Ising model on the stacked triangular lattice, with J₁, J₂, J₃ and J₅

The infinite stacked triangular lattice consists of the integer points (x, y, z), with metric R² = x² + xy + y² + 2z². Each site has a spin σ = ±1, and H = Σ J σᵢσⱼ, counting each pair once, with couplings labelled by symmetry class.

class | R² | example | pairs per site
1 | 1 | (0,0,0) to (1,0,0) | 3
2 | 2 | (0,0,0) to (0,0,1) | 1
3 | 3 | (0,0,0) to (1,0,1), Δz = ±1 | 6
5 | 5 | (0,0,0) to (1,1,1) | 6

Bound the ground-state energy per site, E₀, for (J₁, J₂, J₃, J₅) = (2, 1, 1, −1), (20, 14, 13, 1), (5, −4, −1, 1), (8, 5, 3, −1) and (3, 2, 1, 1).

With spatial averages C = ⟨σᵢσⱼ⟩, the energy per site is E = 3J₁C₁ + J₂C₂ + 6J₃C₃ + 6J₅C₅. An inequality that holds in every state of a small cluster can be averaged over all the cluster's symmetry images. That makes it a linear constraint on these moments in any configuration, periodic or not. Below, a, b, c, … are the values on a cluster's sites, in order, and brackets give the classes of their pairs. Each step adds a constraint that the last optimum violates, and minimizes E again. The steps were picked from a wider search, with the final certificate known.

For (2, 1, 1, −1), E = 6C₁ + C₂ + 6C₃ − 6C₅. Term by term, E ≥ −19 at the moments (C₁, C₂, C₃, C₅) = (−1, −1, −1, 1).
On the triangle a (0,0,0), b (0,1,0), c (1,0,1) [ab in class 1; ac, bc in 3], ⟨(a+b+c)²⟩ = 3 + 2C₁ + 4C₃ ≥ 1, as the sum is odd, so L₁ = 1 + C₁ + 2C₃ ≥ 0. It was −2 at the last optimum; now linear programming gives E ≥ −13 at (−1, −1, 0, 1).
On the triangle a (0,0,0), b (1,0,0), c (1,1,1) [ab in 1; bc in 3; ac in 5], (a+b−c)² ≥ 1 gives L₂ = 1 + C₁ − C₃ − C₅ ≥ 0. It was −1; now E ≥ −11 at (−1/3, −1, −1/3, 1).
On (0,0,0), (1,0,0), (0,0,1) [ab in 1; ac in 2; bc in 3], (a+b+c)² ≥ 1 gives L₃ = 1 + C₁ + C₂ + C₃ ≥ 0. It was −2/3; now E ≥ −31/3 at (−1/3, −1/3, −1/3, 1).
On the tetrahedron a (0,0,1), b (0,0,0), c (2,−1,1), d (1,1,0) [ab in 2; bc, cd, da in 5], one of a ≠ b, b = c, c = d, d = a must fail. Their failure rates obey (1 + C₂)/2 + 3(1 − C₅)/2 ≥ 1, or L₄ = 2 + C₂ − 3C₅ ≥ 0. It was −4/3; now E ≥ −9 at (−1/3, 1, −1/3, 1).
The certificate is E + 9 = 4L₁ + 2L₂ + L₄ + (1 − C₅), in which no term is negative. From above, a search of periodic cells suggests σ = −1 only where x − y ≡ 0 mod 3 (3-site cell). Per cell 6 of 9, 0 of 3, 12 of 18 and 0 of 18 pairs are antiparallel, which matches the optimum, so E₀ = −9.
Relative to the ordering energy (a uniformly random configuration’s energy minus this one’s), 9, the gap went 111%, 44%, 22%, 15%, 0, and dropping one constraint reopens it to 89% (L₁), 22% (L₂) or 15% (L₄). For general couplings the multipliers are J₁ + 2J₃ on L₁, 2J₁ − 2J₃ on L₂, J₂ on L₄ and 2J₃ − 2J₁ − 3J₂ − 6J₅ on (1 − C₅). Varying J₃ alone, the proof holds for 1/2 ≤ J₃ ≤ 2.

For (20, 14, 13, 1), E = 60C₁ + 14C₂ + 78C₃ + 6C₅. With L₁ to L₄, E ≥ −66 at (−1, 0, 0, −1).
On (0,0,0), (1,0,0), (0,1,0) [all pairs in class 1], (a+b+c)² ≥ 1 gives L₅ = 1 + 3C₁ ≥ 0. It was −2; now E ≥ −170/3 at (−1/3, −1/3, −1/3, −1).
On the sites of L₂, (a+b+c)² ≥ 1 gives L₆ = 1 + C₁ + C₃ + C₅ ≥ 0. It was −2/3; now E ≥ −158/3 at (−1/3, −1/3, −1/3, −1/3).
On a (0,0,0), b (1,0,0), c (0,1,0), d (0,0,1), e (1,0,1) [ab, ac, bc, de in 1; ad, be in 2; ae, bd, cd, ce in 3], ⟨(a+b+c+d+e)²⟩ = 5 + 8C₁ + 4C₂ + 8C₃ ≥ 1, so L₇ = 1 + 2C₁ + C₂ + 2C₃ ≥ 0. It was −2/3; now E ≥ −130/3 at (−1/3, 1/3, −1/3, −1/3).
On a (0,0,0), b (1,0,0), c (0,1,0), d (1,0,1), e (1,1,1) [ab, ac, bc, de in 1; bd in 2; ad, be, cd, ce in 3; ae in 5], ⟨(a+b+c+d+e)²⟩ = 5 + 8C₁ + 2C₂ + 8C₃ + 2C₅ ≥ 1, so L₈ = 2 + 4C₁ + C₂ + 4C₃ + C₅ ≥ 0. It was −2/3; now E ≥ −118/3 at (−1/3, 1/3, −1/3, 1/3).
The certificate is E + 118/3 = 19L₁ + (1/3)L₅ + 8L₇ + 6L₈. Take σ = −1 only where 2x − 2y + 3z ≡ 0, 1, 4 mod 6 (6-site cell). Per cell 12 of 18, 2 of 6, 24 of 36 and 12 of 36 pairs are antiparallel, which matches the optimum, so E₀ = −118/3.
Relative to the ordering energy, 118/3, the gap went 68%, 44%, 34%, 10%, 0, and dropping one constraint reopens it to 47% (L₁), 0.68% (L₅), 9.3% (L₇) or 10% (L₈). As C₅ = 1/3 − L₁ − (1/3)L₅ − L₇ + L₈, any configuration within ε of E₀ has 1/3 − ε ≤ C₅ ≤ 1/3 + (1/6)ε.

For (5, −4, −1, 1), E = 15C₁ − 4C₂ − 6C₃ + 6C₅. With L₁ to L₈, E ≥ −21 at (−1/3, 1, 1, −1).
On the sites of L₃, (a+b−c)² ≥ 1 gives L₉ = 1 + C₁ − C₂ − C₃ ≥ 0. It was −4/3; now E ≥ −47/3 at (−1/3, −1/3, 1, −1).
On the sites of L₁, (a+b−c)² ≥ 1 gives L₁₀ = 1 + C₁ − 2C₃ ≥ 0. It was −4/3; now E ≥ −43/3 at (−1/3, 1/3, 1/3, −1).
On the sites of L₄, one of a = b, b ≠ c, c ≠ d, d ≠ a must fail. Their failure rates obey (1 − C₂)/2 + 3(1 + C₅)/2 ≥ 1, or L₁₁ = 2 − C₂ + 3C₅ ≥ 0. It was −4/3; now E ≥ −35/3 at (−1/3, 1/3, 1/3, −5/9).
On the sites of L₇, ⟨(a+b+c−d−e)²⟩ = 5 + 8C₁ − 4C₂ − 8C₃ ≥ 1, so L₁₂ = 1 + 2C₁ − C₂ − 2C₃ ≥ 0. It was −2/3; now E ≥ −31/3 at (−1/3, −1/3, 1/3, −7/9).
The certificate is E + 31/3 = (10/3)L₅ + L₁₀ + 2L₁₁ + 2L₁₂. Take σ = −1 only at (0,0,0), (2,0,0), (0,1,0), (0,0,1), (1,0,1), (0,2,1), with periods (1,1,0), (0,0,2), (3,−3,0) (12-site cell). Per cell 24 of 36, 8 of 12, 24 of 72 and 64 of 72 pairs are antiparallel, which matches the optimum, so E₀ = −31/3.
Relative to the ordering energy, 31/3, the gap went 103%, 52%, 39%, 13%, 0, and dropping one constraint reopens it to 12% (L₅), 6.5% (L₁₀), 13% (L₁₁) or 13% (L₁₂). The simpler choice of σ = −1 only where 2x − 2y + 3z ≡ 0, 1, 2 mod 6 (6-site cell) has moments (−1/3, −1, 1/3, −1), so the certificate's nonzero term is L₁₂ = 2/3, and it lies 2·(2/3) = 4/3 above the lower bound.

For (8, 5, 3, −1), E = 24C₁ + 5C₂ + 18C₃ − 6C₅. With L₁ to L₁₂, E ≥ −17 at (−1/3, 1/3, −1/3, 7/9).
The certificate is E + 17 = 6L₁ + 2L₄ + 4L₅ + 3L₇. Take σ = −1 only where x − y + 3z ≡ 0, 1, 4 mod 6 (6-site cell). Per cell 12 of 18, 2 of 6, 24 of 36 and 4 of 36 pairs are antiparallel, which matches the optimum, so E₀ = −17.
Relative to the ordering energy, 17, dropping one constraint reopens the gap to 24% (L₁), 7.8% (L₄), 8.8% (L₅) or 5.9% (L₇). For general couplings the multipliers are 3J₃ − J₂ − 2J₅ on L₁, −2J₅ on L₄, (3J₁ − J₂ − 3J₃ − 2J₅)/3 on L₅ and J₂ + 2J₅ on L₇. Varying J₂ alone, the proof holds for 2 ≤ J₂ ≤ 11. Below 2 the structure is beaten by σ = −1 only where x − y ≡ 0 mod 3 (3-site cell), with moments (−1/3, 1, −1/3, 1). Above 11 it is beaten by σ = −1 only where y + z ≡ 0 mod 2 (2-site cell), with moments (−1/3, −1, 1/3, 1/3).

For (3, 2, 1, 1), E = 9C₁ + 2C₂ + 6C₃ + 6C₅. With L₁ to L₁₂, E ≥ −9 at (−1/3, −1, 1/3, −1).
The certificate is E + 9 = L₅ + 3L₇ + L₁₁ + 3(1 + C₅). Take σ = −1 only where 2x − 2y + 3z ≡ 0, 1, 2 mod 6 (6-site cell). Per cell 12 of 18, 6 of 6, 12 of 36 and 36 of 36 pairs are antiparallel, which matches the optimum, so E₀ = −9.
As C₃ = 1/3 − (1/3)L₅ + (1/2)L₇ + (1/2)L₁₁ − (3/2)(1 + C₅), any configuration within ε of E₀ has 1/3 − (1/2)ε ≤ C₃ ≤ 1/3 + (1/2)ε.

The searches whose results were kept took 1 s.